Enclosing the natural occupation numbers of the propargyl radical

The propargyl radical, H₂CCCH, is planar (yz), with C–C′–C″–H′ in that order along the twofold axis z. It has C–H = 1.09 Å, C–C′ = 1.37 Å, C′–C″ = 1.23 Å, C″–H′ = 1.07 Å and ∠HCC′ = 121°. Ĥ is the Coulomb Hamiltonian of 9 electrons (12 more are frozen) in 9 orbitals: 7a₁² 1b₂² 1b₁² 2b₂² 2b₁¹ of Hartree–Fock (ROHF) in cc-pVDZ, and the lowest 4 of the 7 virtual combinations closest to the STO-3G space. Its rounded integrals define a finite-basis problem, not the continuum one. Energies are in mEh, with totals counted from E(ROHF) = −115.243 Eh. The spin-averaged Fock levels are 7a₁ −646 (36% on C), 1b₂ −612 (50% on C), 1b₁ −431 (50% on C′), 2b₂ −385 (50% on C″), 2b₁ −126 (81% on C), 3b₂ 314 (46% on C″), 3b₁ 401 (50% on C′), 8a₁ 507 (36% on C″) and 9a₁ 605 (47% on H). Percentages are uncertified weights of orbitals on sets of like atoms and, below, of vectors in excitations i → a of the ROHF determinant (only the largest are listed).

ψ is the lowest of 2212 ²B₁ states (in C₂v), and n₁ ≥ … ≥ n₉ are the eigenvalues of its spin-summed one-electron density matrix. Given sharp floors L under its energy and β under the next level, bound them from the energies E and occupations of trial states φ: configuration interaction truncated by excitation rank. Bounds are rounded outwards. Widths are taken from the printed bounds; other table entries, intermediate steps and diagnostics use unrounded values.

As an exception, sums of occupations come from their rounded bounds. The margin (±) from Weyl's inequality is rounded up.

The second ²B₁ level (67% 1b₁ → 2b₁), rounded down, is β = 103. A verified Cholesky factorization of Ĥ − β plus a rank-one term proves that only ψ lies below it (this step needs the whole matrix, and is not timed below). A converged Temple bound gives L ≈ −75.248. By Eckart, the angle between φ and ψ has sin²θ ≤ (E − L)/(β − L). Half of any orbital's occupation is a probability, sin²α, and no measurement separates two states by more than their angle, so α moves by at most θ. By min–max this holds for each n_k.

CISD lies 3.4020 above L, so θ ≤ arcsin √(3.4020/178.248) ≈ 0.1386. Its n₆ = 0.0505 has α = 0.1596, so ψ's lies between 2 sin²(0.1596 − θ) and 2 sin²(0.1596 + θ), in [0.0008, 0.1726]. Its n₄ = 1.9473 has α = 1.4078, so ψ's lies between 2 sin²(1.4078 − θ) and 2 sin²(1.4078 + θ), in [1.823, 1.999]. Weyl's inequality with the trace distance gives only n₆ = 0.0505 ± 0.277, which does not even prove it positive. The last column divides by the uncertified true n₆ = 0.0573.
φ | dimension | ms to find φ | E − L | θ ≤ | true θ (uncertified) | n₄ of φ | of ψ | n₆ of φ | of ψ | width/n₆
ROHF | 1 | <0.1 | 75.2 | 0.708 | 0.28 | 2 | [1.155, 2] | 0 | [0, 0.845] | 15
CIS | 13 | 0.8 | 61.7 | 0.629 | 0.24 | 1.9707 | [1.070, 2] | 0.0290 | [0, 0.929] | 16
CISD | 118 | 3 | 3.40 | 0.139 | 0.049 | 1.9473 | [1.823, 1.999] | 0.0505 | [0.0008, 0.1726] | 3.0
CISDT | 538 | 40 | 2.03 | 0.107 | 0.034 | 1.9443 | [1.853, 1.993] | 0.0536 | [0.006, 0.144] | 2.4
CISDTQ | 1294 | 840 | 0.0230 | 0.0114 | 0.0027 | 1.9404 | [1.932, 1.948] | 0.0572 | [0.049, 0.066] | 0.30
CISDTQ5 | 1924 | 3100 | 0.00886 | 0.00705 | 0.0016 | 1.9404 | [1.9355, 1.9451] | 0.0573 | [0.0526, 0.0621] | 0.17

With CISDTQ5's θ ≤ 0.00705:
occupation | φ's natural orbital | in φ | α | in ψ
n₁ | 100% 7a₁ | 1.9965 | 1.5291 | [1.9952, 1.9977]
n₂ | 95% 1b₂ | 1.9947 | 1.5194 | [1.9931, 1.9961]
n₃ | 95% 2b₂ | 1.9473 | 1.4077 | [1.9426, 1.9518]
n₄ | 100% 1b₁ | 1.9404 | 1.3973 | [1.9355, 1.9451]
n₅ | 99% 2b₁ | 1.0020 | 0.7864 | [0.987, 1.017]
n₆ | 100% 3b₁ | 0.0573 | 0.1700 | [0.0526, 0.0621]
n₇ | 100% 3b₂ | 0.0535 | 0.1643 | [0.0490, 0.0582]
n₈ | 94% 9a₁ | 0.0060 | 0.0548 | [0.0045, 0.0077]
n₉ | 94% 8a₁ | 0.0022 | 0.0333 | [0.0013, 0.0033]

The weak occupations, from n₆ on, add up to [0.107, 0.132], while 9 less the others gives [0.092, 0.147]. Between 0.02 and 1.98, a common rule for choosing active orbitals, lie n₃ to n₇, and provably no others. Lowering L by 0.1 would widen n₆ to [0.041, 0.075], by 1 to [0.017, 0.118] and by 10 to [0, 0.308].

Varying C″–H′, with new orbitals, CISDTQ5 gives:
C″–H′ | E − L | β − L | θ ≤ | n₄ of φ | of ψ | n₆ of φ | of ψ
0.90 Å | 0.0124 | 175 | 0.00841 | 1.9401 (1b₁) | [1.934, 1.946] | 0.0572 (3b₁) | [0.051, 0.063]
1.07 Å | 0.00886 | 178 | 0.00705 | 1.9404 (1b₁) | [1.9355, 1.9451] | 0.0573 (3b₁) | [0.0526, 0.0621]
1.30 Å | 0.0232 | 179 | 0.0114 | 1.9400 (1b₁) | [1.931, 1.948] | 0.0579 (3b₁) | [0.050, 0.066]
1.40 Å | 0.0425 | 178 | 0.0155 | 1.9396 (1b₁) | [1.928, 1.950] | 0.0583 (3b₁) | [0.048, 0.070]
1.70 Å | 0.116 | 174 | 0.0259 | 1.9134 (7a₁) | [1.891, 1.934] | 0.0865 (8a₁) | [0.066, 0.109]